A stack of three layers of electrons

Fermions with the Coulomb interaction fill parallel planes, each with density 1/(πr_s²) and a neutralizing background in that plane, with no tunnelling. In Hartree units, we bound the ground-state energy per particle, ε, for d = 1.5, 5 and 10.

Layer | Height z | Charge | r_s | Flavours | Principal masses
1 | 0 | −1 | 6 | 1 | 5, 25
2 | d | −1 | 5 | 4 | 5, 10
3 | 2d | −1 | 6 | 4 | 1, 2

Bounds on ε are rounded outwards (lower ones down, upper ones up). Gaps and the trial's gain come from the printed numbers.

A layer with ν flavours has kinetic energy at least t = 1/(ν m r_s²), and its Fermi sea has the exchange energy −8/(3π√ν r_s), with m the masses' geometric mean and exchange reduced by the ellipse. From above, each layer is independently a sea, a polarized sea or a crystal (a polarized determinant of Gaussians on a triangular lattice). Let x be its share of the particles.

Layer | Share x | t | Exchange | Best state | Kinetic | Potential
1 | 25/86 | 0.00248 | −0.136 | crystal | 0.0109 | −0.1735
2 | 36/86 | 0.00141 | −0.0842 | crystal | 0.0166 | −0.2055
3 | 25/86 | 0.00491 | −0.0702 | crystal | 0.0299 | −0.1572
So Σxt = 0.00274 and ε ≤ −0.163.

From below (Onsager, Lieb–Narnhofer), smear each charge of layer i, and its background, over a ball of radius Rᵢ, and let zᵢⱼ be the layers' distances. By Newton's theorem that can only lower repulsion. The smeared energy is positive, once the self-energies 3x/(5R) are added. A sheet's potential is −2πn|z|, so unsmearing the backgrounds costs xᵢ⟨|zᵢⱼ + h − h′| − zᵢⱼ⟩/r_s,j² for each ordered pair of layers, h and h′ being heights in their balls. Within a layer that's 18xR/(35r_s²). For hollow shells 3/5 and 18/35 become 1/2 and 2/3.

d = 1.5 | 1 | 2 | 3
R | 3.9 | 3.7 | 3.9
R/r_s | 0.65 | 0.74 | 0.65
self-energy | 0.04472 | 0.06788 | 0.04472
own background | 0.01620 | 0.03186 | 0.01620
The overlap 1–2 (3.9 + 3.7 > 1.5) costs 0.01860, 2–3 (3.7 + 3.9 > 1.5) costs 0.01860 and 1–3 (3.9 + 3.9 > 3) costs 0.00417. So ε ≥ 0.00274 − 0.15732 − 0.06426 − 0.04137, which certifies −0.261.

d = 5 | 1 | 2 | 3
R | 5.4 | 4.6 | 5.4
R/r_s | 0.90 | 0.92 | 0.90
self-energy | 0.03230 | 0.05460 | 0.03230
own background | 0.02243 | 0.03961 | 0.02243
The overlap 1–2 (5.4 + 4.6 > 5) costs 0.00304 and 2–3 (4.6 + 5.4 > 5) costs 0.00304. The remaining overlap 1–3 costs less than 0.00001. So ε ≥ 0.00274 − 0.11920 − 0.08447 − 0.00609, which certifies −0.208.

d = 10 | 1 | 2 | 3
R | 6.5 | 5.4 | 6.5
R/r_s | 1.1 | 1.1 | 1.1
self-energy | 0.02683 | 0.04651 | 0.02683
own background | 0.02699 | 0.04650 | 0.02699
The overlap 1–2 (6.5 + 5.4 > 10) costs 0.00002 and 2–3 (5.4 + 6.5 > 10) costs 0.00002. So ε ≥ 0.00274 − 0.10017 − 0.10048 − 0.00004, which certifies −0.198.

ε ≥ | d = 1.5 | d = 5 | d = 10
equal shells | −0.273 (R = 3.1) | −0.217 (R = 4) | −0.207 (R = 4.8)
unequal shells | −0.273 | −0.216 | −0.206
unequal balls | −0.261 | −0.208 | −0.198
best gap/0.166, the trial's gain over Σxt | 59% | 27% | 21%